Temple and Schur bounds for Fe₄ as a sulfide-bridged chain

Site 1 is Fe²⁺ (s = 2); sites 2, 3, 4 are Fe³⁺ (s = 5/2). H = Σ J Sᵢ·Sⱼ over 3 bonds (model values, cm⁻¹):
J = 350 on 3–4
J = 270 on 2–3
J = 150 on 1–2
Bound E(S), the lowest energy of total spin S, and find the ground state's spin.

Bounds are rounded outwards (lower ones down, upper ones up), and the squared elements w and the terms of Schur's sum are rounded up. Errors and differences come from the printed numbers.

With S(…) summing spins, H is H₀ = 270 S(2,4)·S₃ plus V = 150 S₁·S₂ + 80 S₃·S₄. If S(2,4) and S(2,3,4) have spins a and b, H₀ has Kambe's levels ε = −135 a(a+1) + 135 b(b+1) − 1181.25. Piece by piece,
  150 S₁·S₂ ≥ −150×2×(5/2 + 1) = −1050
  80 S₃·S₄ ≥ −80×(5/2)×(5/2 + 1) = −700
So V ≥ −1050 − 700 = −1750.

By Weyl, a sector's nth level is at least its nth ε − 1750; ρ is this bound for n = 2. Its first Kambe state has ⟨H⟩ = η ≥ E, where each bond of V adds J × projection factors × the dot product of the groups it joins. V's squared elements w to other states follow from 6j symbols, and only nonzero ones are listed. Temple gives E ≥ η − Σw/(ρ − η) if η < ρ. The Schur complement gives E ≥ L if L < ρ and Σ w/(ε − 1750 − L) ≤ η − L.

S = 1/2, 10 multiplets: (a, b) = (5, 5/2) at ε = −4050, (4, 3/2) at −3375, (4, 5/2) at −2700, (3, 3/2) at −2295, …
  η = −4050 + 150×(6/7)×(−7) + 80×(1/2)×(−15) = −5550, and ρ = −5125.
  To (4, 3/2) at −3375: w = 150²×11/18 = 13750
  To (4, 5/2) at −2700: w = (4×150 + 5×80)²×11/144 < 76389
  Temple: E ≥ −5550 − 90139/425 ≥ −5762.1.
  Schur: L = −5640.9 works, as 13750/515.9 + 76389/1190.9 ≤ 26.66 + 64.15 = 90.81 ≤ 90.9.

S = 3/2, 17 multiplets: (a, b) = (5, 5/2) at ε = −4050, (4, 3/2) at −3375, (5, 7/2) at −3105, (3, 1/2) at −2700, …
  η = −4050 + 150×(6/7)×(−11/2) + 80×(1/2)×(−15) = −37500/7, between −5357.143 and −5357.142, and ρ = −5125.
  To (4, 3/2) at −3375: w = 150²×77/36 = 48125
  To (5, 7/2) at −3105: w = 150²×45/49 < 20664
  To (4, 5/2) at −2700: w = (22×150 + 35×80)²×11/7056 < 58009
  To (4, 7/2) at −1755: w = 150²×5/441 < 255.11
  Temple: E ≥ −5357.143 − 127053.11/232.142 ≥ −5904.5, worse than Weyl's −5800.
  Schur: L = −5552.2 works, as 48125/427.2 + 20664/697.2 + 58009/1102.2 + 255.11/2047.2 ≤ 112.653 + 29.639 + 52.631 + 0.125 = 195.048 ≤ 195.057.

S = 5/2, 21 multiplets: (a, b) = (5, 5/2) at ε = −4050, (4, 3/2) at −3375, (5, 7/2) at −3105, (3, 1/2) at −2700, …
  η = −4050 + 150×(6/7)×(−3) + 80×(1/2)×(−15) = −35250/7, between −5035.72 and −5035.71, and ρ = −5125.
  To (4, 3/2) at −3375: w = 150²×11/3 = 82500
  To (5, 7/2) at −3105: w = 150²×405/196 < 46493
  To (4, 5/2) at −2700: w = (12×150 + 35×80)²×11/7056 < 32988
  To (4, 7/2) at −1755: w = 150²×5/196 < 574
  Temple fails, as η ≥ ρ.
  Schur: L = −5425.7 works, as 82500/300.7 + 46493/570.7 + 32988/975.7 + 574/1920.7 ≤ 274.36 + 81.47 + 33.81 + 0.3 = 389.94 ≤ 389.98.

S = 7/2, 22 multiplets: (a, b) = (5, 5/2) at ε = −4050, (4, 3/2) at −3375, (5, 7/2) at −3105, (4, 5/2) at −2700, …
  η = −4050 + 150×(6/7)×(1/2) + 80×(1/2)×(−15) = −32100/7, between −4585.72 and −4585.71, and ρ = −5125.
  To (4, 3/2) at −3375: w = 150²×11/3 = 82500
  To (5, 7/2) at −3105: w = 150²×1125/392 < 64573
  To (4, 5/2) at −2700: w = (2×150 − 35×80)²×11/7056 < 9744
  To (4, 7/2) at −1755: w = 150²×125/3528 < 797.2
  Temple fails, as η ≥ ρ.
  Schur: L = −5280.5 works, as 82500/155.5 + 64573/425.5 + 9744/830.5 + 797.2/1775.5 ≤ 530.55 + 151.76 + 11.74 + 0.45 = 694.5 ≤ 694.78.

Diagonalization certifies −5602.994 ≤ E(1/2) ≤ −5602.993. Errors from that upper end, relative to η − E ≈ −5550 + 5602.993 = 52.993, with Schur and Ritz keeping the lowest Kambe states exactly:
  Weyl: ≥ −5800 (372%)
  Temple: ≥ −5762.1 (300%)
  1 state: ≥ −5640.9 (72%), ≤ −5550 (100%)
  2 states: ≥ −5624.1 (40%), ≤ −5563.5 (75%)
  3 states: ≥ −5604.9 (3.6%), ≤ −5600.1 (5.5%)
  5 states: ≥ −5603.069 (0.14%), ≤ −5602.87 (0.23%)
  9 states: ≥ −5602.994 (<0.01%), ≤ −5602.993 (<0.01%)
Second-order perturbation theory, −5550 − 13750/675 − 76389/1350 ≈ −5627.0, is too low by 45% of η − E.

For other spins Weyl gives E(9/2) ≥ −5800 from (5, 5/2), E(11/2) ≥ −4855 from (5, 7/2), E(13/2) ≥ −3640 from (5, 9/2), and no less for the rest. Schur improves that to E(9/2) ≥ −4917.5. So S = 1/2 is lowest, by between −5552.2 + 5602.993 = 50.793 and −5357.142 + 5602.994 = 245.852 cm⁻¹.